A one-dimensional complex ABC with contact forces

The real line holds one particle A of mass 2 and charge −1, one particle B of mass 5 and charge −1 and one particle C of mass 5 and charge 4. H = Σpᵢ²/2mᵢ + Σgᵢⱼδ(xᵢ − xⱼ) over three pairs (ħ = 1), with the charges' products g(AB) = 1, g(AC) = −4 and g(BC) = −4. Is ABC stable, and where is the bottom E of its spectrum?

Decimal bounds, including those on the margin of stability, are rounded outwards (lower ones down, upper ones up). Percentages come from the printed bounds.

A pair of reduced mass μ has the cusp exp(−κ|x|), with κ = −μg: κ(AB) = −1 × 10/7 = −10/7, κ(AC) = 4 × 10/7 = 40/7 and κ(BC) = 4 × 5/2 = 10. So AC is bound at −½ × 40/7 × 4 = −80/7 and BC is bound at −½ × 10 × 4 = −20.

Hall–Post: the internal kinetic energy is the sum of the pairs' relative ones with weights (mᵢ + mⱼ)/12, and each weight divides that pair's energy. Dropping the AB repulsion leaves E ≥ −(80/7)/(7/12) − 20/(5/6) = −2136/49 ≥ −43.5919.

Barta: E is at least the least Hψ/ψ of any positive ψ. The product ψ of the three cusps cancels every δ, and decays in each gap at the rate a = Σκ of the pairs spanning it. With vᵢ = −∂ᵢ ln ψ/mᵢ, the three orderings up to reflection have
ordering | a | v | Hψ/ψ = −Σ½mv² | probability
ABC | 30/7, 110/7 | −15/7, −16/7, 22/7 | −225/49 − 640/49 − 1210/49 = −2075/49 | 3/10
ACB | 30/7, 60/7 | −15/7, −6/7, 12/7 | −225/49 − 90/49 − 360/49 = −675/49 | 11/20
BAC | 60/7, 110/7 | −12/7, −25/7, 22/7 | −360/49 − 625/49 − 1210/49 = −2195/49 | 3/20
The least value, in BAC, proves E ≥ −2195/49 ≥ −44.7960. The probabilities go as 1/Πa, and averaging gives E ≤ −27.

The v need not be a gradient. Squaring ∂ᵢ + mᵢvᵢ proves E ≥ −max Σ½mv² whenever the separation speeds of two neighbours, before and after their exchange, add up to at least −2g: −2 for AB, 8 for AC and 8 for BC. The optimum rounds to this, with v reversed and negated in mirror images.
ordering | v | Σ½mv²
ABC | −1.81, −1.89, 2.61 | 29.2366
ACB | −3.42, −1.07, 2.43 | 29.3209
BAC | −1.23, −3.15, 2.5 | 29.32975
In ACB, for instance, AC has 2.35 + 5.65 = 8 with CAB and CB has 3.5 + 4.5 = 8 with ABC. Hence E ≥ −29.32975.

For an upper bound, let the rate in a gap depend freely on the two groups that it separates: a = 5.2 for A–BC, 10 for B–AC and 14.5 for C–AB.
ordering | probability | v | Σ½mv² | contacts Σga
ABC | 0.3367 | −2.6, −1.86, 2.9 | 36.43 | 5.2 − 58 = −52.8
ACB | 0.4882 | −2.6, −0.96, 2 | 19.06 | −20.8 − 40 = −60.8
BAC | 0.1751 | −2, −2.25, 2.9 | 36.09 | 10 − 58 = −48
The unrounded entries give E ≤ −27.9722, and sums of 3, 8 and 24 such functions give −28.1711, −28.3741 and −28.4117 (0.50 s).

Against E ≤ −28.4117, relative gaps are 53% for Hall–Post, 58% for Barta and 3.1% for the unrounded v, whose bound is −29.2912 (5 ms). Dropping the AB repulsion lowers that to −32.555. Uncertified, the optimum's multipliers (and the trial state) give probability 0.404 (0.459) to ACB, 0.375 (0.356) to ABC and 0.221 (0.185) to BAC, while ⟨δ⟩ is 2.72 (3.29) for AB, 5.51 (5.24) for AC and 9.81 (9.79) for BC.

Thresholds are −20 for A + BC, −80/7 for B + AC and 0 for C + AB. So ABC is stable, by at least 8.4117 and at most 9.2912, against A + BC.